Euler–Rayleigh sums for a confined well on the half-line

A particle on the half-line is kept in 0 < x < 1, with ψ(0) = 0 and ∂ψ/∂n = −ψ at x = 1. It has H = p² − λv, with ħ = 1 and v = 1/x. Enclose the coupling λ₁ above which it has a negative level. Also bound the next such coupling λ₂ with the same symmetry.

Bounds are rounded outwards (lower ones down, upper ones up). Gaps and percentages come from the rounded numbers as printed.

Writing ψ = xf(x) makes f a radial function in 3 dimensions, with ∇²f = f″ + 2f′/x and weight x². The wall sets f′(1) = −2f(1). The regular solution of −∇²f = λvf is Σ(−λ)ᵏfₖ, with f₀ = 1, and each xⁿ in vfₖ puts xⁿ⁺²/((n + 2)(n + 3)) into fₖ₊₁. With cₖ = fₖ(1) + fₖ′(1)/2, Σ(−λ)ᵏcₖ is entire of order ½ and equals Π(1 − λ/λⱼ). Newton's identities give sₖ = Σλⱼ⁻ᵏ, and sₖ^(−1/k) < λ₁ < sₖ₋₁/sₖ.

Order 1:
  f₁ = x/2
  c₁ = 3/4
  s₁ = c₁ = 3/4
so λ₁ ≥ 1.333.

Order 2:
  f₂ = x²/12
  c₂ = 1/6
  s₂ = c₁s₁ − 2c₂ = 9/16 − 1/3 = 11/48
so λ₁ ≥ 2.088 and λ₁ ≤ 3.273.

Order 3:
  f₃ = x³/144
  c₃ = 5/288
  s₃ = c₁s₂ − c₂s₁ + 3c₃ = 11/64 − 1/8 + 5/96 = 19/192
so λ₁ ≥ 2.161 and λ₁ ≤ 2.316.

Order 4:
  f₄ = x⁴/2880
  c₄ = 1/960
  s₄ = c₁s₃ − c₂s₂ + c₃s₁ − 4c₄ = 19/256 − 11/288 + 5/384 − 1/240 = 517/11520
so λ₁ ≥ 2.1726 and λ₁ ≤ 2.2051.

Order 5:
  f₅ = x⁵/86400
  c₅ = 7/172800
  s₅ = c₁s₄ − c₂s₃ + c₃s₂ − c₄s₁ + 5c₅ = 517/15360 − 19/1152 + 55/13824 − 1/1280 + 7/34560 = 2843/138240
so λ₁ ≥ 2.17455 and λ₁ ≤ 2.18221.

So 2.17455 ≤ λ₁ ≤ 2.18221, a gap of 0.35% of λ₁ itself. Numerically (uncertified) λ₁ ≈ 2.175036. On the same scale the lower bounds 1.33300, 2.08800, 2.16100, 2.17260 and 2.17455 miss it by 39%, 4.0%, 0.65%, 0.11% and 0.022%, and the upper bounds 3.27300, 2.31600, 2.20510 and 2.18221 by 50%, 6.5%, 1.4% and 0.33%.

Removing the first term from s₂, which works best, gives λ₂ ≥ (11/48 − 1/2.18221²)^(−1/2) ≥ 7.2, against about 8.53 (uncertified).